The Ising ferromagnet in a field on the stacked Lieb lattice, from its Lee–Yang zeros

The infinite stacked Lieb lattice has sites A, B and C in each cell (r₁,r₂,r₃). The bonds are A–A(0,0,1), A–B, A–B(−1,0,0), A–C, A–C(0,−1,0), B–B(0,0,1), C–C(0,0,1) and their translates, where a bare letter means cell 0. Relative to all spins up, each bond of unlike spins has weight u = e^(−2βJ) = 3/5, and each down spin z = e^(−2βh) = 1/2. Bound p = lim (ln Z)/N per site.

Bounds, including that on the zeros' angle, are rounded outwards (lower ones down, upper ones up). Gaps come from the printed numbers.

By Lee and Yang all zeros lie at z = e^(iθ), so p is the mean of g(x) = ½ ln(1/4 + (1/2)x) over x = 2 − 2cos θ in [0, 4], and g's derivatives alternate in sign. The cluster expansion p = Σ bₖzᵏ gives cₖ = ⟨cos kθ⟩ = −k bₖ, and then ⟨x⟩ = 2 − 2c₁, ⟨x²⟩ = 6 − 8c₁ + 2c₂, and so on.

A cell has two sites of coordination 4 and one site of coordination 6, seven bonds, no triangles and four four-rings. Expanding the density of down spins on Weitz's tree of self-avoiding walks gives, per cell of three sites:
3b₁ = 2u⁴ + u⁶, so c₁ ≈ −0.1020
3b₂ = 2u⁶ + u⁸ − 3u¹⁰ − (3/2)u¹², so c₂ ≈ −0.05914
3b₃ = 2u⁸ + 6u¹⁰ − (46/3)u¹² − 5u¹⁴ + 10u¹⁶ + (10/3)u¹⁸, so c₃ ≈ −0.03574
3b₄ = 2u¹⁰ + 29u¹² − 74u¹⁴ − (31/2)u¹⁶ + 93u¹⁸ + (21/2)u²⁰ − 37u²² − (35/4)u²⁴, so c₄ ≈ −0.02954
3b₅ = 2u¹² + 109u¹⁴ − 312u¹⁶ − 60u¹⁸ + (3162/5)u²⁰ − 50u²² − 500u²⁴ + 12u²⁶ + 142u²⁸ + (126/5)u³⁰, so c₅ ≈ −0.02644
3b₆ = 8u¹⁴ + 333u¹⁶ − (3238/3)u¹⁸ − 509u²⁰ + 3854u²² − (2771/3)u²⁴ − 4421u²⁶ + (2423/2)u²⁸ + 2464u³⁰ − 307u³² − 554u³⁴ − 77u³⁶, so c₆ ≈ −0.02408
The next cₖ are about −0.0215, −0.0194, −0.0176.

For k = 0, 1, …, the moments mₖ = ⟨xᵏ⟩ begin 1, 34436/15625, then about 6.69735, 22.4204, 78.6197, 283.306. The means of (4 − x)xᵏ begin 28064/15625, then about 2.11827, 4.36897, 11.0619, 31.1733. These means, and the rules and series below, use the unrounded cₖ.

A Gauss, Radau or Lobatto rule replaces the spectrum by a few weighted nodes with the same moments up to order K, fixing none, one or both ends of x's range as nodes. The others are the roots of a polynomial that is orthogonal under the weight which vanishes at those ends. The rule integrates a Hermite interpolant of g, whose remainder has one sign, so rules with a node at 0 give lower bounds and the others upper bounds.
K = 1: Lobatto gives 0.4490 g(0) + 0.5510 g(4) ≈ −0.311 + 0.223, so p ≥ −0.088.
   Gauss gives g(2.204), so p ≤ 0.151.
K = 2: Radau gives 0.27476 g(0) + 0.7252 g(3.039) ≈ −0.1904 + 0.2069, so p ≥ 0.016.
   Radau gives 0.63677 g(1.1794) + 0.3632 g(4) ≈ −0.0556 + 0.1473, so p ≤ 0.092.
K = 3: Lobatto gives 0.192266 g(0) + 0.530086 g(2.06252) + 0.27765 g(4) ≈ −0.133269 + 0.065689 + 0.112577, so p ≥ 0.044.
   Gauss, from the roots of x² − 4.1628x + 2.4770, gives 0.4550 g(0.7193) + 0.5450 g(3.443) ≈ −0.1126 + 0.1850, so p ≤ 0.073.
K = 4: Radau, from the roots of x² − 5.07090x + 5.23669, gives 0.1448 g(0) + 0.41131 g(1.4437) + 0.4439 g(3.627) ≈ −0.1004 − 0.0059 + 0.1608, so p ≥ 0.054.
   Radau, from the roots of x² − 3.159x + 1.293, gives 0.3485 g(0.4832) + 0.43062 g(2.676) + 0.22084 g(4) ≈ −0.124 + 0.100 + 0.090, so p ≤ 0.066.

Gaps are relative to the last row's midpoint, p ≈ 0.0606.
K | p ≥ | p ≤ | gap/p
5 | 0.0581 | 0.0626 | 7.4%
6 | 0.0595 | 0.0615 | 3.3%
7 | 0.06013 | 0.06096 | 1.4%
8 | 0.06038 | 0.06076 | 0.63%
9 | 0.06049 | 0.06066 | 0.28%
These rules and 9 exact moments took 2 s. Up to K = 1 the lower rules don't beat the trivial p ≥ 0. The cluster expansion begins with about 0.05098 + 0.007392 + 0.001489 + 0.0004616 ≈ 0.06032. Over a range of z, until the bounds grow wide, K = 8 gives:
z | p ≥ | p ≤
1/10 | 0.010503 | 0.010504
1/4 | 0.027556 | 0.027558
1/2 | 0.06038 | 0.06076
3/4 | 0.096 | 0.109

The magnetization is M = ⟨(3/4)/(1/4 + (1/2)x)⟩. That function's derivatives have the opposite signs, so the K = 9 rules swap sides and give 0.8514 ≤ M ≤ 0.8546. The lowest node of the upper rule for p, x = 0.139, proves that zeros come within 0.376 radians of z = 1.